A Robin wall in a linear-plus-cubic potential

A particle on x > 0, with ψ′(0) = −(1/4)ψ(0), has H = −d²/dx² + V with V = x³ − x/4 (ħ²/2m = 1). Enclose its lowest energy E₀.

Bounds are rounded outwards (lower ones down, upper ones up). Gaps and percentages come from the rounded numbers as printed.

The energy is ∫(ψ′² + Vψ²) − (1/4)ψ(0)². Completing the square with any W gives ∫((ψ′ + Wψ)² + Uψ²), with U = V + W′ − W², plus a boundary term. The boundary term is (W(0) − 1/4)ψ(0)², so W(0) = 1/4 gives E₀ ≥ inf U.

For W = 1/4, U = x³ − x/4 − 1/16, and
  U + 1/8 = x³ − x/4 + 1/16 = (x − 1/3)²(x + 9/16) + 5x²/48 + x/72 ≥ 0
so E₀ ≥ −1/8 = −0.125.

With W = 1/4 + ax, inf U is largest near a = 0.738. For W = 1/4 + 2x/3, U = x³ − x/4 + 2/3 − (4x²/9 + x/3 + 1/16), and
  U − 7/25 = x³ − 4x²/9 − 7x/12 + 389/1200 = x(x − 1/2)² + (5/9)(x − 3/4)² + 7/600 ≥ 0
so E₀ ≥ 7/25 = 0.28.

Upper bound. In this form of the energy a trial state needs no condition at 0. Take ψ = (1 + 2x)φ with φ = e^(−2x), so that ψ′/φ = −4x. Averaging over the normalized φ², ⟨xⁿ⁺¹⟩/⟨xⁿ⟩ = (n + 1)/4, so ⟨x⟩ = 1/4, ⟨x²⟩ = 1/8, ⟨x⁴⟩ = 3/32 and ⟨x⁵⟩ = 15/128. Then
  norm = ⟨4x² + 4x + 1⟩ = 1/2 + 1 + 1 = 5/2
  kinetic = ⟨16x²⟩ = 2
  potential = ⟨4x⁵ + 4x⁴ − x² − x/4⟩ = 15/32 + 3/8 − 1/8 − 1/16 = 21/32
Also ψ(0)²/∫φ² = 4, so E₀ ≤ (2 + 21/32 − 1)/(5/2) = 53/80 < 0.663.

Take ψ = (1 + 5x/2 + 11x²/2)φ with φ = e^(−3x), so that ψ′/φ = −33x²/2 + 7x/2 − 1/2. Averaging over the normalized φ², ⟨xⁿ⁺¹⟩/⟨xⁿ⟩ = (n + 1)/6, so ⟨x⟩ = 1/6, ⟨x²⟩ = 1/18, ⟨x³⟩ = 1/36, ⟨x⁴⟩ = 1/54, ⟨x⁵⟩ = 5/324, ⟨x⁶⟩ = 5/324 and ⟨x⁷⟩ = 35/1944. Then
  norm = ⟨121x⁴/4 + 55x³/2 + 69x²/4 + 5x + 1⟩ = 121/216 + 55/72 + 23/24 + 5/6 + 1 = 889/216
  kinetic = ⟨1089x⁴/4 − 231x³/2 + 115x²/4 − 7x/2 + 1/4⟩ = 121/24 − 77/24 + 115/72 − 7/12 + 1/4 = 223/72
  potential = ⟨121x⁷/4 + 55x⁶/2 + 155x⁵/16 − 15x⁴/8 − 53x³/16 − 5x²/4 − x/4⟩ = 4235/7776 + 275/648 + 775/5184 − 5/144 − 53/576 − 5/72 − 1/24 = 214/243
Also ψ(0)²/∫φ² = 6, so E₀ ≤ (223/72 + 214/243 − 3/2)/(889/216) = 4817/8001 < 0.603.

So 0.280 ≤ E₀ ≤ 0.603, a gap of 47% of the height above the sum of min V and the bare contact level (0.683). Numerically (uncertified) E₀ ≈ 0.5728. On the same scale the lower bounds −0.125 and 0.280 miss it by 102% and 43%, and the upper bounds 0.663 and 0.603 by 13% and 4.4%.